Diamagnetism and the Landau bound combined

(a) A particle in the plane has H = Π² + V, where Π = p − A and ħ = 2m = 1. The field curl A is B = r²/2 + 4, and V = r²/2. Enclose its lowest energy E₀ over all angular momenta.
(b) As in (a), with V = r².

Bounds are rounded outwards (lower ones down, upper ones up). Gaps and percentages come from the rounded numbers as printed.

(a) As [Π₁, Π₂] = iB, Π² − B is a square. By the diamagnetic inequality also Π² ≥ div W − W² for any radial field W, with div W = W′ + W/r. Mixing them in shares θ and 1 − θ gives H ≥ U = V + θB + (1 − θ)(div W − W²).

θ = 1 has U = r² + 4, and so E₀ ≥ 4.

θ = 0 with W = 2r/3 has
  U = r²/2 + (4/3 − 4r²/9) = r²/18 + 4/3
  U − 4/3 = r²/18 ≥ 0
so E₀ ≥ 4/3 > 1.333.

θ = 9/10 with W = 3r has
  U = r²/2 + (9/10)(r²/2 + 4) + (1/10)(6 − 9r²) = r²/20 + 21/5
  U − 21/5 = r²/20 ≥ 0
so E₀ ≥ 21/5 = 4.2.

Upper bound. Take A azimuthal, of size r³/8 + 2r. Radial states see the potential r⁶/64 + r⁴/2 + 9r²/2. The state ψ = e^(−ar²/2) has ⟨rⁿ⁺²⟩/⟨rⁿ⟩ = (n + 2)/(2a), and kinetic energy a. So ⟨H⟩ = a + 3/(32a³) + 1/a² + 9/(2a), which has a minimum near a = 2.33, and a = 7/3 gives E₀ ≤ 7/3 + 81/10976 + 9/49 + 27/14 < 4.453.

So 4.200 ≤ E₀ ≤ 4.453, a gap of 6.0% of ⟨Π²⟩ (4.24). Numerically (uncertified) E₀ ≈ 4.4508. On the same scale the lower bounds 4.000, 1.333 and 4.200 miss it by 11%, 74% and 5.9%, and the upper by 0.052%.

(b) θ = 1 has U = 3r²/2 + 4, and so E₀ ≥ 4.

θ = 0 with W = r has
  U = r² + (2 − r²) = 2
so E₀ ≥ 2.

θ = 9/10 with W = 11r/3 has
  U = r² + (9/10)(r²/2 + 4) + (1/10)(22/3 − 121r²/9) = 19r²/180 + 13/3
  U − 13/3 = 19r²/180 ≥ 0
so E₀ ≥ 13/3 > 4.333.

Upper bound. Take A azimuthal, of size r³/8 + 2r. Radial states see the potential r⁶/64 + r⁴/2 + 5r². The state ψ = e^(−ar²/2) has ⟨rⁿ⁺²⟩/⟨rⁿ⟩ = (n + 2)/(2a), and kinetic energy a. So ⟨H⟩ = a + 3/(32a³) + 1/a² + 5/a, which has a minimum near a = 2.42, and a = 5/2 gives E₀ ≤ 5/2 + 3/500 + 4/25 + 2 = 2333/500 = 4.666.

So 4.333 ≤ E₀ ≤ 4.666, a gap of 7.8% of ⟨Π²⟩ (4.25). Numerically (uncertified) E₀ ≈ 4.6618. On the same scale the lower bounds 4.000, 2.000 and 4.333 miss it by 16%, 63% and 7.7%, and the upper by 0.099%.